The spectral gap from a supersymmetric partner

(a) On the line let W = 2x³ + (1/4)x|x| − 3x and H₋ = −d²/dx² + W² − W′. Its gap Δ is the slowest relaxation rate of the diffusion dX = −2W(X)dt + √2·dB. Bound Δ.
(b) As in (a), with W = 2x³ + (1/2)x|x| − 3x.
(c) As in (a), with W = 2x³ + (3/2)x|x| − 3x.

Bounds are rounded outwards (lower ones down, upper ones up). Percentages come from the rounded numbers as printed.

(a) With Q = d/dx + W, H₋ = Q†Q annihilates the normalizable exp(−∫W). QQ† has the same spectrum without that zero, so Δ is the lowest level of H = QQ† = −d²/dx² + V, with V = W² + W′. V and its ground state are even, so only x > 0 is written. For x > 0, V = 4x⁶ + x⁵ − 191x⁴/16 − 3x³/2 + 15x² + x/2 − 3.

The Bakry–Émery bound Δ ≥ inf 2W′ says nothing, as 2W′ = 12x² + x − 6 gets down to about −6.0.

For real w(x), integrating ‖ψ′ + wψ‖² by parts gives H = A†A + U, with A = d/dx + w and U = V + w′ − w² (w(0) = 0 leaves no boundary term). As A†A ≥ 0, Δ ≥ inf U, and a number lies under U if the difference can be written with no negative term.

With w = bx² + ax, U = 4x⁶ + x⁵ − (b² + 191/16)x⁴ − (2ab + 3/2)x³ + (15 − a²)x² + (2b + 1/2)x + a − 3, and inf U is largest near a = 3.47 and b = −1.29. For w = 69x/20 − 13x²/10,
  w′ = 69/20 − 13x/5 and w² = 169x⁴/100 − 897x³/100 + 4761x²/400
  U = 4x⁶ + x⁵ − 5451x⁴/400 + 747x³/100 + 1239x²/400 − 21x/10 + 9/20
  U − 1/6 = (x − 1/4)²[x(x − 1)²(4x + 11) + (2249/400)(x − 7925/8996)² + 15697/287872] + 13x/320 + 443/61440 ≥ 0
so Δ ≥ 1/6 > 0.166.

No orthogonality is needed for an upper bound on the partner. The state ψ = e^(−a²x²/2) has ⟨xⁿ⁺²⟩/⟨xⁿ⟩ = (n + 1)/(2a²) and ⟨x⟩ = 1/(√π·a), and kinetic energy a²/2. So ⟨H⟩ = a²/2 + 15/(2a⁶) + 2/(√π·a⁵) − 573/(64a⁴) − 3/(2√π·a³) + 15/(2a²) + 1/(2√π·a) − 3, which has a minimum near a = 1.69, and a = 5/3 gives Δ ≤ 25/18 + 2187/6250 + 486/(3125√π) − 46413/40000 − 81/(250√π) + 27/10 + 3/(10√π) − 3 < 0.353.

So 0.166 ≤ Δ ≤ 0.353, a gap of 55% of Δ itself. Numerically (uncertified) Δ ≈ 0.3414. On the same scale the lower bound misses it by 51%, and the upper by 3.4%.

(b) For x > 0, V = 4x⁶ + 2x⁵ − 47x⁴/4 − 3x³ + 15x² + x − 3.

The Bakry–Émery bound Δ ≥ inf 2W′ says nothing, as 2W′ = 12x² + 2x − 6 gets down to about −6.0.

With w = bx² + ax, U = 4x⁶ + 2x⁵ − (b² + 47/4)x⁴ − (2ab + 3)x³ + (15 − a²)x² + (2b + 1)x + a − 3, and inf U is largest near a = 3.49 and b = −1.33. For w = 7x/2 − 41x²/30,
  w′ = 7/2 − 41x/15 and w² = 1681x⁴/900 − 287x³/30 + 49x²/4
  U = 4x⁶ + 2x⁵ − 3064x⁴/225 + 197x³/30 + 11x²/4 − 26x/15 + 1/2
  U − 11/40 = (x − 9/10)²[(x − 1/4)²(4x² + 2720x/243 + 40/9) + 8x³/1215 + 4993x²/8748] + 1844x⁴/54675 + 137x³/3375 ≥ 0
so Δ ≥ 11/40 = 0.275.

The state ψ = e^(−a²x²/2) has ⟨xⁿ⁺²⟩/⟨xⁿ⟩ = (n + 1)/(2a²) and ⟨x⟩ = 1/(√π·a), and kinetic energy a²/2. So ⟨H⟩ = a²/2 + 15/(2a⁶) + 4/(√π·a⁵) − 141/(16a⁴) − 3/(√π·a³) + 15/(2a²) + 1/(√π·a) − 3, which has a minimum near a = 1.71, and a = 5/3 gives Δ ≤ 25/18 + 2187/6250 + 972/(3125√π) − 11421/10000 − 81/(125√π) + 27/10 + 3/(5√π) − 3 < 0.446.

So 0.275 ≤ Δ ≤ 0.446, a gap of 40% of Δ itself. Numerically (uncertified) Δ ≈ 0.4319. On the same scale the lower bound misses it by 36%, and the upper by 3.3%.

(c) For x > 0, V = 4x⁶ + 6x⁵ − 39x⁴/4 − 9x³ + 15x² + 3x − 3.

The Bakry–Émery bound Δ ≥ inf 2W′ says nothing, as 2W′ = 12x² + 6x − 6 gets down to about −6.0.

With w = bx² + ax, U = 4x⁶ + 6x⁵ − (b² + 39/4)x⁴ − (2ab + 9)x³ + (15 − a²)x² + (2b + 3)x + a − 3, and inf U is largest near a = 3.71 and b = −1.63. For w = 37x/10 − 17x²/10,
  w′ = 37/10 − 17x/5 and w² = 289x⁴/100 − 629x³/50 + 1369x²/100
  U = 4x⁶ + 6x⁵ − 316x⁴/25 + 179x³/50 + 131x²/100 − 2x/5 + 7/10
  U − 2/3 = (x − 2/3)²[(x − 1/6)²(4x² + 81x/10 + 27/10) + 137x³/30 + 131x²/225] + 769x³/5400 + 29x²/1080 ≥ 0
so Δ ≥ 2/3 > 0.666.

With w = kx³ + bx² + ax, U = (4 − k²)x⁶ + (6 − 2bk)x⁵ − (2ak + b² + 39/4)x⁴ − (2ab + 9)x³ + (−a² + 3k + 15)x² + (2b + 3)x + a − 3, and inf U is largest near a = 3.95, b = −2.34 and k = 1.16. For w = 5x³/4 − 5x²/2 + 4x,
  w′ = 15x²/4 − 5x + 4 and w² = 25x⁶/16 − 25x⁵/4 + 65x⁴/4 − 20x³ + 16x²
  U = 39x⁶/16 + 49x⁵/4 − 26x⁴ + 11x³ + 11x²/4 − 2x + 1
  U − 37/50 = (x − 4/5)²[(x − 1/4)²(39x²/16 + 2779x/160 + 13/2) + 1997x²/6400 + 141x/2560] + 171x³/8000 + 1391x²/20000 ≥ 0
so Δ ≥ 37/50 = 0.74.

The state ψ = e^(−a²x²/2) has ⟨xⁿ⁺²⟩/⟨xⁿ⟩ = (n + 1)/(2a²) and ⟨x⟩ = 1/(√π·a), and kinetic energy a²/2. So ⟨H⟩ = a²/2 + 15/(2a⁶) + 12/(√π·a⁵) − 117/(16a⁴) − 9/(√π·a³) + 15/(2a²) + 3/(√π·a) − 3, which has a minimum near a = 1.81, and a = 9/5 gives Δ ≤ 81/50 + 78125/354294 + 12500/(19683√π) − 8125/11664 − 125/(81√π) + 125/54 + 5/(3√π) − 3 < 0.887.

So 0.740 ≤ Δ ≤ 0.887, a gap of 17% of Δ itself. Numerically (uncertified) Δ ≈ 0.8756. On the same scale the lower bounds 0.666 and 0.740 miss it by 24% and 15%, and the upper by 1.3%.